Density-matrix bounds for the mercaptomethyl cation (H₂CSH⁺) as the C–S bond stretches, (8e, 7o)

The model geometry is planar Cs, with these bond lengths in Å: C–S 1.62; C–H1 1.09; C–H2 1.09; S–H3 1.36. Angles: H1–C–S 117°, H2–C–S 124°, H3–S–C 99°. Dihedral: H1–C–S–H3 180°. From there C–S is set to r = 1.4, 1.62, 1.9, 2.3, 2.8, 3.2 and 4.1 Å, the pieces moving rigidly. At each point H is the Coulomb Hamiltonian of 8 electrons in the 7 natural orbitals of a ¹A′ CASSCF/cc-pVDZ solution, with 8 inner orbitals (7 a′, 1 a″) kept full. This finite model is defined by its integrals in double precision, and its lower bounds say nothing about the continuum.

Orbitals at 1.62 Å (Cs labels; main atomic weights):
1 (a′): mainly s; S 3s 80%, C 2p 11%
2 (a′): σ(S–H3); S 3p 68%, H3 1s 22%
3 (a′): σ(C–S); S 3p 48%, C 2p 25%
4 (a″): π(C–S); S 3p 66%, C 2p 33%
5 (a″): π*(C–S); C 2p 64%, S 3p 32%
6 (a′): σ*(C–S, S–H3); S 3p 49%, H3 1s 24%
7 (a′): σ*(C–S, S–H3); H3 1s 27%, S 3p 26%, S 3s 16%

E(r) is H's lowest singlet eigenvalue, in millihartree (mEh) from −436.831 hartree. The correlation energy will mean its depth below the restricted Hartree–Fock solution of H that is reached from Φ, the closed-shell determinant of these orbitals with most weight in that state. How do the lower bounds hold up along this path, and do MP2 or coupled cluster fall below them?

Energy bounds are rounded outwards (lower ones down, upper ones up), and MP2, CCSD and CCSD(T) energies towards E. The bounds' gaps, and the percentages that follow, come from the printed numbers.

⟨H⟩ is linear in the one- and two-electron density matrices (the moments), so its minimum under conditions that every state obeys is a lower bound, here certified in interval arithmetic. The minimizing moments are called the optimum. With annihilators a, occupations n = a†a and their total N, ⟨B†B⟩ ≥ 0 for any linear combination B of monomials aa (D), a†a† (Q) or a†a (G). For aaa (T1) or a†aa (T2), the three-electron terms cancel in ⟨B†B + BB†⟩ ≥ 0. The moments are spin-invariant, and obey the sum rules ⟨X(N − 8)⟩ = ⟨XS_z⟩ = 0 for X = 1 or a†a.

Full CI gives the trial state Ψ (¹A′), which is numerically exact, so the gaps below are the lower bounds' own slack.
r | natural occupations | weight of Φ | correlation energy | E ≤
1.4 Å | 1.99 1.98 1.97 1.95 0.05 0.03 0.02 | 0.95 | 66.1 | −9.667
1.62 Å | 1.99 1.98 1.97 1.93 0.07 0.03 0.03 | 0.94 | 75.9 | −77.408
1.9 Å | 1.99 1.97 1.95 1.89 0.11 0.05 0.03 | 0.91 | 88.7 | −48.798
2.3 Å | 1.99 1.97 1.88 1.82 0.18 0.13 0.03 | 0.84 | 96.1 | 29.42
2.8 Å | 1.99 1.97 1.70 1.50 0.50 0.30 0.03 | 0.62 | 96.8 | 99.05
3.2 Å | 1.99 1.97 1.47 1.19 0.81 0.54 0.03 | 0.40 | 110 | 122.95
4.1 Å | 1.99 1.98 1.12 1.03 0.97 0.88 0.03 | 0.22 | 140 | 137.05

Lower bounds, with each gap as a share of the correlation energy:
r | DQ | DQG | DQG+T1 | DQG+T1+T2
1.4 Å | −160.1 (228%) | −18.77 (14%) | −12.88 (4.9%) | −9.828 (0.24%)
1.62 Å | −259.6 (240%) | −86.82 (12%) | −80.97 (4.7%) | −77.667 (0.34%)
1.9 Å | −293 (275%) | −58.88 (11%) | −53.24 (5.0%) | −49.391 (0.67%)
2.3 Å | −337 (381%) | 15.59 (14%) | 21.62 (8.1%) | 26.69 (2.8%)
2.8 Å | −416 (532%) | 78.4 (21%) | 83.90 (16%) | 89.97 (9.4%)
3.2 Å | −466 (535%) | 101.4 (20%) | 106.33 (15%) | 110.63 (11%)
4.1 Å | −547 (489%) | 112.9 (17%) | 116.2 (15%) | 117.95 (14%)
mean seconds | 0.05 | 0.09 | 0.2 | 1.2

Next is the DQG optimum, uncertified. An eigenvalue is the least value of a condition's mean square over B with coefficients of norm 1 (– if above −10⁻⁵).
r | DQG gap | largest difference from Ψ's occupations | T1 eigenvalue | T2 eigenvalue | gap closed by T1
1.4 Å | 9.103 | 0.013 | −0.0070 | −0.010 | 65%
1.62 Å | 9.412 | 0.017 | −0.0068 | −0.011 | 62%
1.9 Å | 10.082 | 0.019 | −0.0082 | −0.013 | 56%
2.3 Å | 13.83 | 0.028 | −0.014 | −0.022 | 44%
2.8 Å | 20.65 | 0.063 | −0.027 | −0.046 | 27%
3.2 Å | 21.55 | 0.11 | −0.039 | −0.062 | 23%
4.1 Å | 24.15 | 0.051 | −0.051 | −0.089 | 14%

At 1.62 Å, Ψ has the leading weights |2222000⟩ 0.936, |2220200⟩ 0.026, |2211110⟩ 0.0076 (digits are occupations of that point's natural orbitals, in order). The DQG optimum violates T1, for example on orbitals 1 [mainly s], 2 [σ(S–H3)], 3 [σ(C–S)], 4 [π(C–S)], 5 [π*(C–S)] and 7 [σ*(C–S, S–H3)]. Take B₁ = a₅↑a₂↑a₁↓, B₂ = a₅↓a₃↑a₂↑ and B₃ = a₇↑a₄↓a₂↑ (braces are anticommutators).
rounded mean of | Ψ | DQG
{B₁†, B₁} = n₁↓n₂↑n₅↑ + (1−n₁↓)(1−n₂↑)(1−n₅↑) = 1 − n₁↓ − n₂↑ − n₅↑ + n₁↓n₂↑ + n₁↓n₅↑ + n₂↑n₅↑ | 0.0354 | 0.0375
{B₂†, B₂} = n₂↑n₃↑n₅↓ + (1−n₂↑)(1−n₃↑)(1−n₅↓) | 0.0308 | 0.0349
{B₃†, B₃} = n₂↑n₄↓n₇↑ + (1−n₂↑)(1−n₄↓)(1−n₇↑) | 0.0054 | 0.0018
{B₁†, B₂} = −[n₂↑ + (1−n₂↑)]a†₁↓a†₅↑a₅↓a₃↑ = −a†₁↓a†₅↑a₅↓a₃↑ | −0.0007 | −0.0013
{B₁†, B₃} = −[n₂↑ + (1−n₂↑)]a†₁↓a†₅↑a₇↑a₄↓ = −a†₁↓a†₅↑a₇↑a₄↓ | −0.0042 | −0.0076
{B₂†, B₃} = [n₂↑ + (1−n₂↑)]a†₃↑a†₅↓a₇↑a₄↓ = a†₃↑a†₅↓a₇↑a₄↓ | 0.0067 | 0.0082
For B = B₁ − B₂ + 4B₃, the last column gives ⟨B†B + BB†⟩ = 0.0375 + 0.0349 + 16×0.0018 + 2×0.0013 − 8×0.0076 − 8×0.0082 = −0.0226, against 0.0668 in Ψ. Alone, this 3×3 block gives E ≥ −86.78, closing 0.4% of the gap.

That optimum also violates T2, for example on orbitals 3 [σ(C–S)], 4 [π(C–S)] and 6 [σ*(C–S, S–H3)]. Take B₁ = a†₄↑a₆↑a₃↑ and B₂ = a†₄↓a₆↓a₃↑.
rounded mean of | Ψ | DQG
{B₁†, B₁} = n₃↑(1−n₄↑)n₆↑ + (1−n₃↑)n₄↑(1−n₆↑) = n₄↑ − n₃↑n₄↑ + n₃↑n₆↑ − n₄↑n₆↑ | 0.0059 | 0.0011
{B₂†, B₂} = n₃↑(1−n₄↓)n₆↓ + (1−n₃↑)n₄↓(1−n₆↓) | 0.0069 | 0.0009
{B₁†, B₂} = −[n₃↑ + (1−n₃↑)]a†₄↓a†₆↑a₆↓a₄↑ = −a†₄↓a†₆↑a₆↓a₄↑ | −0.0012 | −0.0025
In the last column the cross term's size exceeds the Cauchy–Schwarz limit √(0.0011×0.0009) = 0.0010. For B = B₁ + B₂, ⟨B†B + BB†⟩ = 0.0011 + 0.0009 − 2×0.0025 = −0.0030, against 0.0104 in Ψ. Alone, this 2×2 block gives E ≥ −86.79, closing 0.3% of the gap.

At 4.1 Å, where the DQG gap is largest in mEh, Ψ has the leading weights |2211110⟩ 0.239, |2222000⟩ 0.225, |2220200⟩ 0.207. The DQG optimum violates T1, for example on orbitals 3 [σ(C–S)], 4 [π(C–S)], 5 [π*(C–S)] and 6 [σ*(C–S)]. Take B₁ = a₅↓a₅↑a₃↑ and B₂ = a₆↓a₅↑a₄↑.
rounded mean of | Ψ | DQG
{B₁†, B₁} = n₃↑n₅↑n₅↓ + (1−n₃↑)(1−n₅↑)(1−n₅↓) = 1 − n₃↑ − n₅↑ − n₅↓ + n₃↑n₅↑ + n₃↑n₅↓ + n₅↑n₅↓ | 0.374 | 0.397
{B₂†, B₂} = n₄↑n₅↑n₆↓ + (1−n₄↑)(1−n₅↑)(1−n₆↓) | 0.163 | 0.024
{B₁†, B₂} = [n₅↑ + (1−n₅↑)]a†₃↑a†₅↓a₆↓a₄↑ = a†₃↑a†₅↓a₆↓a₄↑ | 0.246 | 0.138
In the last column the cross term's size exceeds the Cauchy–Schwarz limit √(0.397×0.024) = 0.098. For B = B₁ − 3B₂, ⟨B†B + BB†⟩ = 0.397 + 9×0.024 − 6×0.138 = −0.215, against 0.365 in Ψ. Alone, this 2×2 block gains next to nothing.

That optimum also violates T2, for example on orbitals 3 [σ(C–S)], 4 [π(C–S)], 5 [π*(C–S)] and 6 [σ*(C–S)]. Take B₁ = a†₅↓a₆↑a₄↑ and B₂ = a†₆↓a₆↑a₃↑.
rounded mean of | Ψ | DQG
{B₁†, B₁} = n₄↑(1−n₅↓)n₆↑ + (1−n₄↑)n₅↓(1−n₆↑) = n₅↓ − n₄↑n₅↓ + n₄↑n₆↑ − n₅↓n₆↑ | 0.375 | 0.395
{B₂†, B₂} = n₃↑n₆↑(1−n₆↓) + (1−n₃↑)(1−n₆↑)n₆↓ | 0.164 | 0.026
{B₁†, B₂} = −[n₆↑ + (1−n₆↑)]a†₄↑a†₆↓a₅↓a₃↑ = −a†₄↑a†₆↓a₅↓a₃↑ | −0.246 | −0.138
In the last column the cross term's size exceeds the Cauchy–Schwarz limit √(0.395×0.026) = 0.101. For B = B₁ + 3B₂, ⟨B†B + BB†⟩ = 0.395 + 9×0.026 − 6×0.138 = −0.199, against 0.375 in Ψ. Alone, this 2×2 block gains next to nothing.

MP2, CCSD (iterated from the CISD amplitudes) and CCSD(T) are floating-point values for the same H, on the restricted Hartree–Fock solution that Φ relaxes to. A – means that the method was not run, the reference being too poor, or did not converge. A ? means that the printed bounds do not decide. Unmarked values lie above E.
r | HOMO–LUMO gap (hartree) | MP2 | CCSD | CCSD(T)
1.4 Å | 0.68 | 7.3 | −9.24 | −9.506
1.62 Å | 0.56 | −58.2 | −76.38 | −77.06
1.9 Å | 0.46 | −23.2 | −45.5 | −48.14
2.3 Å | 0.41 | 78.0 | 35.7 | 29.66
2.8 Å | 0.39 | 162.4 | 105.3 | 92.2 ?
3.2 Å | 0.32 | 202.8 | – | –
4.1 Å | 0.20 | 249.7 | – | –
None of the values shown falls below a lower bound.

One point's lower bound and another's upper bound enclose E(4.1 Å) − E(1.62 Å), which the trial energies put at 214.458.
conditions | at least | at most | width over that
DQG | 112.9 − (−77.408) = 190.308 | 137.05 − (−86.82) = 223.87 | 16%
DQG+T1 | 116.2 − (−77.408) = 193.608 | 137.05 − (−80.97) = 218.02 | 11%
DQG+T1+T2 | 117.95 − (−77.408) = 195.358 | 137.05 − (−77.667) = 214.717 | 9.0%
DQG proves that 1.62 Å is the lowest of these points in this orbital space, whereas DQ cannot rule out 1.4 Å, 1.9 Å, 2.3 Å, 2.8 Å, 3.2 Å or 4.1 Å.